Proving the ground-state spin of ions of spin 1/2 and 1 joined by a ligand at 100° as the hopping varies

The cluster has five orbitals and seven electrons, with model parameters in eV:
- ion A: orbital d₁ at ε = 1; U = 3
- ligand L: orbitals x and y at ε = −6; U = 4, J = 1.2
- ion B: orbitals d₁ and d₂ at ε = −1; U = 3, J = 0.5
Each atom has Σ εᵢnᵢ + U Σ nᵢ↑nᵢ↓, plus Kanamori's (U − 5J/2)nᵢnⱼ − 2J Sᵢ·Sⱼ + J(c†ᵢ↑c†ᵢ↓cⱼ↓cⱼ↑ + h.c.) for each pair of its orbitals. The hopping −t Σσ (c†ᵢσ cⱼσ + h.c.) has t = 1.15 for A(d₁)–L(x); t = −1.15 for B(d₁)–L(x); t = 0.96 for A(d₁)–L(y) and B(d₁)–L(y); t = −0.1 for A(d₁)–B(d₁).

Let H(λ) be this Hamiltonian with every hopping multiplied by λ. E(S) is the finite model's lowest energy with seven electrons and total spin S. Which spin is lowest at each point of 1 ≤ λ ≤ 2?

Lower bounds are rounded down, intervals where the spin is proved are rounded inwards, and those that contain a crossing outwards. Percentages come from the printed intervals.

Values on a grid prove nothing in between, but each E is a minimum of functions linear in λ, and so is concave. It therefore lies above the chord through any two lower bounds, between their points, and below the straight line ⟨H(λ)⟩ of any one trial state, whose slope is that state's hopping energy per unit λ. The lower bounds below come from verified Cholesky factorizations (the numbers of multiplets are 40 for S = 1/2 and 10 for S = 3/2; 0.09 s in all), and the lines from the lowest state at each point, rounded upwards.

λ | E(1/2) ≥ | line above E(1/2) | E(3/2) ≥ | line above E(3/2)
1 | −12.4805 | −10.7353 − 1.7451λ | −12.4944 | −10.7103 − 1.7839λ
1.2 | −12.8497 | −10.5208 − 1.9407λ | −12.8721 | −10.4884 − 1.9863λ
1.5 | −13.4677 | −10.2161 − 2.1676λ | −13.5045 | −10.1792 − 2.2168λ
1.57 | −13.6565 | −8.3684 − 3.3681λ | −13.6612 | −10.1123 − 2.2604λ
1.58 | −13.6902 | −8.3559 − 3.376λ | −13.6839 | −10.1029 − 2.2664λ
2 | −15.1681 | −7.8835 − 3.6422λ | −14.6811 | −9.7464 − 2.4672λ

The lines above E(1/2) from λ = 1.58 and 2 meet at λ ≈ 1.7746056, at a height of −14.3470. The rival chord, under E(3/2), is at −14.1459 there and clears both ends too, so S = 1/2 on that whole interval. Between λ = 1.2 and 1, the chord under E(1/2) minus the line −10.4884 − 1.9863λ above E(3/2) goes from 0.02226 to −0.0058, which gives S = 3/2 from 1.2 down to 1.042. Between λ = 2 and 1.58, the chord under E(3/2) minus the line −7.8835 − 3.6422λ above E(1/2) goes from 0.4868 to −0.045724, which gives S = 1/2 from 2 down to 1.617. The points were chosen one at a time, each near the middle of a long stretch that was still open. Using every interval's chords and the lines from its two ends, they decide this much:

point added | proved | share of the range left open
1 and 2 | S = 3/2 on (1, 1.01); S = 1/2 on (1.67, 2) | 66%
1.5 | S = 3/2 on (1, 1.07) and (1.35, 1.53); S = 1/2 on (1.63, 2) | 38%
1.2 | S = 3/2 on (1, 1.53); S = 1/2 on (1.63, 2) | 10%
1.58 | S = 3/2 on (1, 1.567); S = 1/2 on (1.575, 2) | 0.80%
1.57 | S = 3/2 on (1, 1.57421); S = 1/2 on (1.57445, 2) | 0.024%

The quartet and the doublet cross somewhere in 1.57421 ≤ λ ≤ 1.57445. At λ = 1.57 their lines' slopes are −2.2604 and −3.3681, so raising λ favours the doublet.